Casimir bounds for Cr₁₂ as a cubane inside an eight-membered ring

All 12 sites are Cr³⁺ (s = 3/2). H = Σ J Sᵢ·Sⱼ over 26 bonds (model values, cm⁻¹):
J = 12 on 1–2, 1–3, 1–4, 2–3, 2–4, 3–4
J = 10 on 1–6, 1–12, 2–6, 2–8, 3–8, 3–10, 4–10, 4–12
J = 8 on 1–5, 2–7, 3–9, 4–11
J = 4 on 5–6, 5–12, 6–7, 7–8, 8–9, 9–10, 10–11, 11–12
Bound E₀, the lowest of its 1.7×10⁷ energies, by splitting H into solvable pieces.

Bounds are rounded outwards (lower ones down, upper ones up). Gaps, the slack and its shares come from the printed numbers.

If H is a sum of pieces, E₀ is at least the sum of their lowest eigenvalues. S(A) sums the spins on the sites A, so S(A)² = Σ s(s+1) + 2Σ Sᵢ·Sⱼ. Two such spins of sizes a and b, coupled to c (written a ⊗ b → c), have S(A)·S(B) = [c(c+1) − a(a+1) − b(b+1)]/2. Images are under the 8 symmetries generated by (2 4)(6 12)(7 11)(8 10) and (1 2)(3 4)(5 7)(8 12)(9 11).

Minimizing each bond, E₀ ≥ −6×12×(3/2)×(3/2 + 1) − 4×8×(3/2)×(3/2 + 1) − 8×10×(3/2)×(3/2 + 1) − 8×4×(3/2)×(3/2 + 1) = −810. That would need S₁·S(2…6,12) = −6×3.75 = −22.5, below its minimum −15.

A star is a site with some of its neighbours. A linear program shares the couplings among stars:
  6 S₁·S(2…6,12) ≥ −6×(3/2)×(9 + 1) = −90; likewise S₂·S(1,3,4,6,7,8), S₃·S(1,2,4,8,9,10) and S₄·S(1,2,3,10,11,12)
  3 S₆·S(1,2,5,7) ≥ −3×(3/2)×(6 + 1) = −31.5; likewise S₈·S(2,3,7,9), S₁₀·S(3,4,9,11) and S₁₂·S(1,4,5,11)
  S₁·S(5,6,12) ≥ −(3/2)×(9/2 + 1) = −8.25; likewise S₂·S(6,7,8), S₃·S(8,9,10) and S₄·S(10,11,12)
  S₅·S(1,6,12) ≥ −(3/2)×(9/2 + 1) = −8.25; likewise S₇·S(2,6,8), S₉·S(3,8,10) and S₁₁·S(4,10,12)
Pairs in several pieces get their full J: 2×6 = 12 on 1–2, 1–3; 6 + 2×1 = 8 on 1–5; 6 + 3 + 1 = 10 on 1–6; 3 + 1 = 4 on 5–6 (and pairs equivalent by symmetry). So E₀ ≥ −4×90 − 4×31.5 − 4×8.25 − 4×8.25 = −552. No weights do better: ⟨Sᵢ·Sⱼ⟩ = −2.25 on 1–2, 1–3; −3 on 1–5; −2.625 on 1–6, 5–6 (and images) obeys all such inequalities at this energy. But it makes S(1,2,3,4)² = 15 + 2×(−6×2.25) = −12, below its minimum 0.

Adding triangles and tetrahedra:
  2 S₁·S(3,6,12) ≥ −2×(3/2)×(9/2 + 1) = −16.5; likewise S₂·S(4,6,8), S₃·S(1,8,10) and S₄·S(2,10,12)
  4 S(1,2,3,4)² ≥ 0
  2 S(1,2,6)² ≥ 2×(1/2)×(3/2) = 1.5; likewise S(1,4,12)², S(2,3,8)² and S(3,4,10)²
  2 S(1,5,6)² ≥ 2×(1/2)×(3/2) = 1.5 [8 images]
Pairs in several pieces get their full J: 8 + 4 = 12 on 1–2; 8 + 2×2 = 12 on 1–3; 2×4 = 8 on 1–5; 2×4 + 2 = 10 on 1–6 (and pairs equivalent by symmetry). Subtract the squares' s(s+1) terms, 88×3.75 = 330. So E₀ ≥ −4×16.5 + 4×1.5 + 8×1.5 − 330 = −378. Bicliques such as S(1,2)·S(3,4,6) gain nothing.

S(A)², S(B)² and S(A)·S(B) commute, so mixed pieces are solvable too, bonded or not:
  4.6 S₁·S(2…6,12) + 0.8 S(2…6,12)² is least at 3/2 ⊗ 4 → 5/2: 4.6×(−7.5) + 0.8×20 = −18.5 [4 images]
  −0.8 S(1,6,12)·S(3,8,10) + 0.4 S(1,6,12)² + 0.4 S(3,8,10)² is least at 1/2 ⊗ 1/2 → 1: −0.8×0.25 + 0.4×0.75 + 0.4×0.75 = 0.4 [2 images]
  −0.2 S(5,9)·S(1,2,3,4) + 0.2 S(1,2,3,4)² is least at 3 ⊗ 1 → 4: −0.2×3 + 0.2×2 = −0.2 [2 images]
  −0.6 S₆·S(1,3,4,8,12) + 0.2 S(1,3,4,8,12)² is least at 3/2 ⊗ 3/2 → 3: −0.6×2.25 + 0.2×3.75 = −0.6 [8 images]
  −S₁·S(3,8,9,10) + 0.6 S(3,8,9,10)² is least at 3/2 ⊗ 1 → 5/2: −1.5 + 0.6×2 = −0.3 [4 images]
  −1.4 S₁·S(2,7,8) + 0.6 S(2,7,8)² is least at 3/2 ⊗ 3/2 → 3: −1.4×2.25 + 0.6×3.75 = −0.9 [8 images]
  −0.4 S₁·S₉ ≥ −0.4×(3/2)×(3/2) = −0.9; likewise S₂·S₁₁, S₃·S₅ and S₄·S₇
  −0.4 S₆·S₈ ≥ −0.4×(3/2)×(3/2) = −0.9; likewise S₆·S₁₂, S₈·S₁₀ and S₁₀·S₁₂
Pairs in several pieces get their full J: 2×4.6 + 2×1.6 + 6×0.4 − 2×1.4 = 12 on 1–2; 2×4.6 + 2×1.6 + 6×0.4 − 0.8 − 2×1 = 12 on 1–3; 4.6 + 3×1.2 − 0.2 = 8 on 1–5; 4.6 + 1.6 + 2×1.2 + 0.8 + 3×0.4 − 0.6 = 10 on 1–6; 1.6 − 0.2 − 1.4 = 0 on 1–7; 2×1.6 + 3×0.4 − 2×0.6 − 0.8 − 1 − 1.4 = 0 on 1–8; 1.6 − 0.2 − 0.4 − 1 = 0 on 1–9; 1.6 + 2×1.2 = 4 on 5–6; 1.6 + 1.2 + 0.8 − 0.4 − 4×0.6 − 0.8 = 0 on 6–8; 4×0.4 − 2×0.8 = 0 on 6–10 (and pairs equivalent by symmetry). Subtract the squares' s(s+1) terms, 57.6×3.75 = 216. So E₀ ≥ −4×18.5 + 2×0.4 − 2×0.2 − 8×0.6 − 4×0.3 − 8×0.9 − 4×0.9 − 4×0.9 − 216 = −310.

Any state's mean energy bounds E₀ from above. A collinear state with 3…7 down frustrates 1–2, 1–12, 2–8, 3–4, 5–6, 6–7, 8–9, 9–10, 10–11, 11–12 and gives −4×27 − 6×22.5 − 4×18 − 2×9 + 6×9 + 2×22.5 + 2×27 = −180. In a coupled state Sᵢ acts as gᵢS(A) (projection theorem), with g = 1 at first. Joining A to B adds the energy K times the product S(A)·S(B), where K = Σ J gᵢgⱼ over the bonds between them:
  Align S(1,10) to 3: g = 1/2.
  Align S(2,9) to 3: g = 1/2.
  Align S(3,6) to 3: g = 1/2.
  Align S(4,5) to 3: g = 1/2.
  S₇ with S₈, 3/2 ⊗ 3/2 → 1: product (2 − 3.75 − 3.75)/2 = −2.75, K = 4, energy −11; g scales by 1/2 and 1/2.
  S₁₁ with S₁₂, 3/2 ⊗ 3/2 → 1: product (2 − 3.75 − 3.75)/2 = −2.75, K = 4, energy −11; g scales by 1/2 and 1/2.
  S(4,5) with S(11,12), 3 ⊗ 1 → 2: product (6 − 12 − 2)/2 = −4, K = 8×(1/2)×(1/2) + 10×(1/2)×(1/2) + 4×(1/2)×(1/2) = 5.5, energy −22; g scales by (12 − 4)/6 = 4/3 and −1/3.
  S(2,9) with S(7,8), 3 ⊗ 1 → 2: product (6 − 12 − 2)/2 = −4, K = 8×(1/2)×(1/2) + 10×(1/2)×(1/2) + 4×(1/2)×(1/2) = 5.5, energy −22; g scales by (12 − 4)/6 = 4/3 and −1/3.
  S(1,10) with S(2,7,8,9), 3 ⊗ 2 → 5: product (30 − 12 − 6)/2 = 6, K = 12×(1/2)×(2/3) + 4×(1/2)×(2/3) = 16/3, energy 32; g scales by (12 + 6)/30 = 3/5 and 2/5.
  S(1,2,7,8,9,10) with S(4,5,11,12), 5 ⊗ 2 → 3: product (12 − 30 − 6)/2 = −12, K = 12×(3/10)×(2/3) + 8×(3/10)×(2/3) + 10×(−1/6)×(3/10) + 12×(4/15)×(2/3) + 10×(3/10)×(2/3) + 4×(−1/6)×(3/10) = 223/30, energy −89.2; g scales by (30 − 12)/12 = 3/2 and −1/2.
  S(1,2,4,5,7…12) with S(3,6), 3 ⊗ 3 → 0: product (0 − 12 − 12)/2 = −12, K = 59/6, energy −118.
So E₀ ≤ −2×11 − 2×22 + 32 − 89.2 − 118 = −241.2, with S = 0.

method | certified E₀ | relative gap to −264.83
26 bonds | ≥ −810.00 | 206%
+ 288 stars | ≥ −552.00 | 108%
+ 17 triangles and tetrahedra | ≥ −378.00 | 43%
+ 27 bicliques | ≥ −378.00 | 43%
36 pieces as above | ≥ −310.00 | 17%
best mixed pieces found on pairs, ≤ 6 connected sites, stars or bicliques (0.2 s) | ≥ −303.97 | 15%
SDP, ⟨O†O⟩ ≥ 0 for O linear in the spins (13 moments, <0.1 s) | ≥ −352.38 | 33%
SDP, O quadratic (330 moments, 0.4 s) | ≥ −277.75 | 4.9%
collinear | ≤ −180.00 | 32%
coupled | ≤ −241.20 | 8.9%
matrix-product state (80 multiplets kept, S = 1, 4 s) | ≤ −264.83 | 0

Uncertified ⟨Sᵢ·Sⱼ⟩, averaged over images, in the matrix-product state (coupled state in brackets): −0.15 (−0.20) on 1–2, −2.31 (−2.42) on 1–3, −1.54 (−1.70) on 1–5, −1.60 (−1.38) on 1–6, −0.79 (−0.29) on 5–6. The last split's slack, −264.83 + 310 = 45.17, divides among its pieces by how far their means in that state (from unrounded correlations) exceed their minima:
piece | mean | minimum | share with images
−1.4 S₁·S(2,7,8) + 0.6 S(2,7,8)² | 0.6 | −0.9 | 27%
−0.6 S₆·S(1,3,4,8,12) + 0.2 S(1,3,4,8,12)² | 0.56 | −0.6 | 21%
−S₁·S(3,8,9,10) + 0.6 S(3,8,9,10)² | 1.8 | −0.3 | 19%
−0.8 S(1,6,12)·S(3,8,10) + 0.4 S(1,6,12)² + 0.4 S(3,8,10)² | 3.1 | 0.4 | 12%
4.6 S₁·S(2…6,12) + 0.8 S(2…6,12)² | −17.28 | −18.5 | 11%
−0.4 S₆·S₈ | −0.39 | −0.9 | 5%
−0.2 S(5,9)·S(1,2,3,4) + 0.2 S(1,2,3,4)² | 0.71 | −0.2 | 4%
−0.4 S₁·S₉ | −0.56 | −0.9 | 3%
Rounding makes the shares total 102%.